Building Bazley's bound for ¹A₁, ³B₂ and ¹B₂ in two electrons on charges 3/2, 1 and 3/2 (isosceles triangle with apex angle 90°, R = 2.5 bohr)

Two electrons move in the continuum around fixed point charges: X(1) and X(3) are each a distance R from X(2), at an angle of 90°, where R = 2.5. In atomic units Ĥ = h₁ + h₂ + 1/r₁₂, with h = −∇²/2 − (3/2)/r_X(1) − 1/r_X(2) − (3/2)/r_X(3). Energies omit the Coulomb energy among the centres, 2·(3/2)/2.5 + (9/4)/3.536 ≈ 1.836. The point group is C2v, with X(1) at (0, 1.77, −0.44), X(2) at (0, 0, 1.33) and X(3) at (0, −1.77, −0.44). In each of the sectors ¹A₁ (totally symmetric), ³B₂ (transforming like y) and ¹B₂, the levels are E₀ ≤ E₁ ≤ …, with each multiplet counted once. Which configurations carry the lower bound on E₀?

Bounds are rounded outwards (lower ones down, upper ones up). Gaps and percentages come from the printed numbers.

The states of h below −0.389 are counted by the eigenvalues above 1 of its Birman–Schwinger kernel. Expanding that in 1518 Sturmians, with a bound on the rest, shows that eigenvalue number 29 is at most 0.971, so there are only 28: 12×a₁ + 7×b₂ + 6×b₁ + 3×a₂. Gaussian orbitals |i⟩ approximate those, and 2×b₁ + 3×b₂ + 4×a₁ + a₂ more, marked °, allow for correlation. Bounds on their residuals prove h ≥ Σ eᵢ|i⟩⟨i| − 0.389(1 − P), where P projects on all 38. These are the main ones used below, with their radius about the centre of charge, their mean inverse distance from each kind of centre (which shows where they sit) and their e:

orbital | √⟨r²⟩ | ⟨1/r_X(1)⟩ | ⟨1/r_X(2)⟩ | e
1a₁ | 1.86 | 0.80 | 0.55 | −2.0574
1b₂ | 2.07 | 0.93 | 0.41 | −1.9138
2a₁ | 1.99 | 0.53 | 1.04 | −1.5087
3a₁ | 2.5 | 0.48 | 0.38 | −1.0453
2b₂ | 3.0 | 0.40 | 0.44 | −0.8954
4a₁ | 3.6 | 0.34 | 0.33 | −0.8774
3b₂ | 4.2 | 0.35 | 0.26 | −0.7654
9a₁ | 6.3 | 0.21 | 0.20 | −0.4953
7b₂ | 7.2 | 0.20 | 0.17 | −0.4358
15a₁° | 4.2 | 0.59 | 0.43 | −0.2008
10b₂° | 4.4 | 0.67 | 0.31 | −0.1214

Without repulsion a configuration has its bare energy, the sum of its e. A state with an electron outside P is only known to lie above −2.0574 − 0.389 = −2.4464, a ceiling on every bound from these orbitals. Bazley's projection restores part of the repulsion: by Cauchy–Schwarz, 1/r₁₂ is at least the operator that is (Q r₁₂ Q)⁻¹ on a set Q of configurations and 0 elsewhere, so that replacement lowers every level. A bound is set either by an eigenvalue of the matrix inside Q or by something left outside. Q starts from the lowest configuration. Each later step adds the lowest one outside if that holds the bound down, and otherwise the one that gains most at that step. The first few give a certificate: with their bare energies D on a diagonal and a rounded matrix M ≥ Q r₁₂ Q, completing squares in D + M⁻¹ − x leaves as many negative ones as there are eigenvalues below x. That is done with the exact M⁻¹ and shown rounded, without terms under 0.0005, and rounding M and x can leave it a little below the table's row for the same configurations. The conclusions use each table's last row, and not these short certificates.

¹A₁ has 16·17/2 (a₁⊗a₁) + 10·11/2 (b₂⊗b₂) + 8·9/2 (b₁⊗b₁) + 4·5/2 (a₂⊗a₂) = 237 configurations. From above, 256 correlated Gaussians give −3.6902, which leaves 0.4246 to recover from bare (1a₁)².

added to Q | its bare energy | bound set by | E₀ ≥ | recovered
(1a₁)² | −2.0574 − 2.0574 = −4.1148 | (1b₂)² | −3.8276 | 67.6%
(1b₂)² | −1.9138 − 1.9138 = −3.8276 | Q's matrix | −3.7137 | 94.5%
1a₁ 4a₁ | −2.0574 − 0.8774 = −2.9348 | Q's matrix | −3.7094 | 95.5%
1a₁ 3a₁ | −2.0574 − 1.0453 = −3.1027 | Q's matrix | −3.7063 | 96.2%
1a₁ 15a₁° | −2.0574 − 0.2008 = −2.2582 | Q's matrix | −3.7051 | 96.5%
1a₁ 9a₁ | −2.0574 − 0.4953 = −2.5527 | Q's matrix | −3.7034 | 96.9%
(2a₁)² | −1.5087 − 1.5087 = −3.0174 | Q's matrix | −3.7024 | 97.1%
all 237 |  | Q's matrix | −3.6955 | 98.8%

For the first three, with x = −3.711:

rows of M | rows of M⁻¹, to four decimals | diagonal of D + M⁻¹ − x
2.37  −0.89  −0.40 | 0.4957  0.1736  0.0510 | 0.0919
−0.89  2.53  0.04 | 0.1736  0.4561  0.0137 | 0.3395
−0.40  0.04  3.75 | 0.0510  0.0137  0.2720 | 1.0482

The quadratic form is about 1.048(v₃ + 0.049v₁ + 0.013v₂)² + 0.339(v₂ + 0.510v₁)² + 0.0013v₁². Outside Q nothing is below 1a₁ 2a₁ at −3.5661, so E₀ ≥ −3.711, against the table's −3.7094.

³B₂ has 16·10 (a₁⊗b₂) + 8·4 (b₁⊗a₂) = 192 configurations. From above, 256 correlated Gaussians give −3.6546, which leaves 0.3166 to recover from bare 1a₁ 1b₂.

added to Q | its bare energy | bound set by | E₀ ≥ | recovered
1a₁ 1b₂ | −2.0574 − 1.9138 = −3.9712 | Q's matrix | −3.6739 | 93.9%
1b₂ 3a₁ | −1.9138 − 1.0453 = −2.9591 | Q's matrix | −3.6687 | 95.5%
1b₂ 2a₁ | −1.9138 − 1.5087 = −3.4225 | Q's matrix | −3.6668 | 96.1%
1b₂ 4a₁ | −1.9138 − 0.8774 = −2.7912 | Q's matrix | −3.6653 | 96.6%
1a₁ 3b₂ | −2.0574 − 0.7654 = −2.8228 | Q's matrix | −3.6643 | 96.9%
1a₁ 10b₂° | −2.0574 − 0.1214 = −2.1788 | Q's matrix | −3.6634 | 97.2%
1a₁ 7b₂ | −2.0574 − 0.4358 = −2.4932 | Q's matrix | −3.6627 | 97.4%
all 192 |  | Q's matrix | −3.6578 | 99.0%

For the first three, with x = −3.668:

rows of M | rows of M⁻¹, to four decimals | diagonal of D + M⁻¹ − x
3.37  −0.51  −0.39 | 0.3089  0.0502  0.0393 | 0.0057
−0.51  3.10  0.05 | 0.0502  0.3308  0.0010 | 1.0397
−0.39  0.05  3.00 | 0.0393  0.0010  0.3384 | 0.5839

The quadratic form is about 1.040(v₂ + 0.048v₁ + 0.001v₃)² + 0.584(v₃ + 0.067v₁)² + 0.0006v₁². Outside Q nothing is below 1a₁ 2b₂ at −2.9528, so E₀ ≥ −3.668, against the table's −3.6668.

¹B₂ has 16·10 (a₁⊗b₂) + 8·4 (b₁⊗a₂) = 192 configurations. From above, 256 correlated Gaussians give −3.2759, which leaves 0.6953 to recover from bare 1a₁ 1b₂.

added to Q | its bare energy | bound set by | E₀ ≥ | recovered
1a₁ 1b₂ | −2.0574 − 1.9138 = −3.9712 | 1b₂ 2a₁ | −3.4225 | 78.9%
1b₂ 2a₁ | −1.9138 − 1.5087 = −3.4225 | Q's matrix | −3.3459 | 89.9%
1a₁ 3b₂ | −2.0574 − 0.7654 = −2.8228 | Q's matrix | −3.3398 | 90.8%
1b₂ 4a₁ | −1.9138 − 0.8774 = −2.7912 | Q's matrix | −3.3348 | 91.5%
1a₁ 10b₂° | −2.0574 − 0.1214 = −2.1788 | Q's matrix | −3.3313 | 92.0%
1a₁ 7b₂ | −2.0574 − 0.4358 = −2.4932 | Q's matrix | −3.3281 | 92.5%
1b₂ 15a₁° | −1.9138 − 0.2008 = −2.1146 | Q's matrix | −3.3250 | 92.9%
all 192 |  | Q's matrix | −3.3006 | 96.4%

For the first three, with x = −3.341:

rows of M | rows of M⁻¹, to four decimals | diagonal of D + M⁻¹ − x
1.581  −0.456  −0.316 | 0.6752  0.1165  0.0457 | 0.0450
−0.456  2.568  0.191 | 0.1165  0.4108  −0.0100 | 0.3293
−0.316  0.191  4.186 | 0.0457  −0.0100  0.2428 | 0.7610

The quadratic form is about 0.761(v₃ + 0.060v₁ − 0.013v₂)² + 0.329(v₂ + 0.356v₁)² + 0.0006v₁². Outside Q nothing is below 1b₂ 3a₁ at −2.9591, so E₀ ≥ −3.341, against the table's −3.3398.

Taking out of the full Q every configuration with an orbital of one symmetry lowers the bounds by:

orbitals | ¹A₁ | ³B₂ | ¹B₂
a₁ | 0.4193 (to bare (1a₁)²) | 0.3134 (to bare 1a₁ 1b₂) | 0.6706 (to bare 1a₁ 1b₂)
b₂ | 0.1321 (to bare (1b₂)²) | 0.3134 (to bare 1a₁ 1b₂) | 0.6706 (to bare 1a₁ 1b₂)
b₁ | 0.0016 | 0.0004 | 0.0054
a₂ | 0.0001 | 0.0004 | 0.0054

The full bounds took 14 s. In the vector that attains each (uncertified), the slack comes from the projected repulsion and from replacing h by e. Those two parts reach from the unrounded bound up to that vector's own true energy, and so need not add up to the gap to the Gaussians' upper bound. That gap is also given relative to the ionization energy (the ion's ground energy, from a separate trial function, less this level's upper bound: −2.056 + 3.690 = 1.634 for ¹A₁, −2.056 + 3.654 = 1.598 for ³B₂, −2.056 + 3.275 = 1.219 for ¹B₂).

sector | leading weights | true − projected repulsion | ⟨h₁ + h₂⟩ − bare | gap
¹A₁ | (1a₁)² 0.768, (1b₂)² 0.220, 1a₁ 2a₁ 0.0039 | 0.3492 − 0.3453 = 0.0039 | 0.0023 | 0.0053 (0.32%)
³B₂ | 1a₁ 1b₂ 0.990, 1b₂ 2a₁ 0.0054, 1b₂ 3a₁ 0.0027 | 0.3062 − 0.3051 = 0.0011 | 0.0023 | 0.0032 (0.20%)
¹B₂ | 1a₁ 1b₂ 0.820, 1b₂ 2a₁ 0.155, 1a₁ 3b₂ 0.0092 | 0.5816 − 0.5530 = 0.0286 | 0.0039 | 0.0247 (2.0%)